A sum of squares for two coupled anharmonic coordinates

(a) A particle in two dimensions has H = −∇² + V with V = 2x⁴ − x²y²/2 + 9y⁴ + xy/2 + 2y² (ħ²/2m = 1). E₀ is its lowest energy. Enclose E₀ between a sum of squares and a Gaussian.
(b) As in (a), with V = 4x⁴ − x²y²/2 + 9y⁴ + xy/2 + 2y².
(c) As in (a), with V = 9x⁴ − x²y²/2 + 9y⁴ + xy/2 + 2y².

Bounds are rounded outwards (lower ones down, upper ones up). Gaps and percentages come from the rounded numbers as printed.

(a) For any real vector field W, H = ΣAᵢ†Aᵢ + U with Aᵢ = ∂ᵢ + Wᵢ and U = V + div W − |W|². So E₀ ≥ min U.

W = (3x/2, 3y/2) has div W = 3 and |W|² = 9x²/4 + 9y²/4, so
  U = 2x⁴ − x²y²/2 + 9y⁴ − 9x²/4 + xy/2 − y²/4 + 3
    = 2(x² − 3y²/8 − 9/16)² + (279/32)(y² − 17/186)² + (xy + 1/4)² + y²/2 + 1107/496
and E₀ ≥ 1107/496 > 2.23.

W = (x, 5y/2) has div W = 7/2 and |W|² = x² + 25y²/4, so
  U = 2x⁴ − x²y²/2 + 9y⁴ − x² + xy/2 − 17y²/4 + 7/2
    = 2(x² − y²/4 − 1/4)² + (71/8)(y² − 18/71)² + (1/2)(xy + 1/2)² + 761/284
and E₀ ≥ 761/284 > 2.67.

W = (4x/3 + y/15, x/15 + 7y/3) has div W = 11/3 and |W|² = 401x²/225 + 22xy/45 + 1226y²/225, so
  U = 2x⁴ − x²y²/2 + 9y⁴ − 401x²/225 + xy/90 − 776y²/225 + 11/3
    = 2(x² − y²/6 − 401/900)² + (161/18)(y² − 2641/12075)² + (1/6)(xy + 1/30)² + y²/6 + 514679/181125
and E₀ ≥ 514679/181125 > 2.84.

Upper bound. Let ψ² be Gaussian with covariance C = [[α, κ], [κ, β]] and mean 0, so that its kinetic energy is tr C⁻¹/4. Here ⟨V⟩ = 6α² − αβ/2 − κ² + 27β² + κ/2 + 2β. With α = 1/4, β = 1/6 and κ = −1/300, E₀ ≤ (3750/3749 + 5625/3749) + (3/8 − 469/22500 + 3/4 − 1/600 + 1/3) < 3.94.

So 2.84 ≤ E₀ ≤ 3.94, a gap of 29% of the zero-point energy (3.85). Numerically (uncertified) E₀ ≈ 3.851. On the same scale the lower bounds 2.23, 2.67 and 2.84 miss it by 42%, 31% and 26%, and the upper by 2.3%.

(b) W = (2x, 2y) has div W = 4 and |W|² = 4x² + 4y², so
  U = 4x⁴ − x²y²/2 + 9y⁴ − 4x² + xy/2 − 2y² + 4
    = 4(x² − y²/8 − 1/2)² + (143/16)(y² − 20/143)² + (1/2)(xy + 1/2)² + 3089/1144
and E₀ ≥ 3089/1144 > 2.70.

W = (3x/2, 5y/2) has div W = 4 and |W|² = 9x²/4 + 25y²/4, so
  U = 4x⁴ − x²y²/2 + 9y⁴ − 9x²/4 + xy/2 − 17y²/4 + 4
    = 4(x² − y²/8 − 9/32)² + (143/16)(y² − 145/572)² + (1/2)(xy + 1/2)² + 1707/572
and E₀ ≥ 1707/572 > 2.98.

Upper bound. Here ⟨V⟩ = 12α² − αβ/2 − κ² + 27β² + κ/2 + 2β. With α = 1/4, β = 1/6 and κ = −1/300, E₀ ≤ (3750/3749 + 5625/3749) + (3/4 − 469/22500 + 3/4 − 1/600 + 1/3) < 4.32.

So 2.98 ≤ E₀ ≤ 4.32, a gap of 32% of the zero-point energy (4.20). Numerically (uncertified) E₀ ≈ 4.203. On the same scale the lower bounds 2.70 and 2.98 miss it by 36% and 29%, and the upper by 2.8%.

(c) W = (2x, 2y) has div W = 4 and |W|² = 4x² + 4y², so
  U = 9x⁴ − x²y²/2 + 9y⁴ − 4x² + xy/2 − 2y² + 4
    = 9(x² − y²/18 − 2/9)² + (323/36)(y² − 40/323)² + (1/2)(xy + 1/2)² + 8509/2584
and E₀ ≥ 8509/2584 > 3.29.

Upper bound. Here ⟨V⟩ = 27α² − αβ/2 − κ² + 27β² + κ/2 + 2β. With α = 1/6, β = 1/6 and κ = 0, E₀ ≤ (3/2 + 3/2) + (3/4 − 1/72 + 3/4 + 1/3) = 347/72 < 4.82.

So 3.29 ≤ E₀ ≤ 4.82, a gap of 32% of the zero-point energy (4.73). Numerically (uncertified) E₀ ≈ 4.730. On the same scale the lower bound misses it by 30%, and the upper by 1.9%.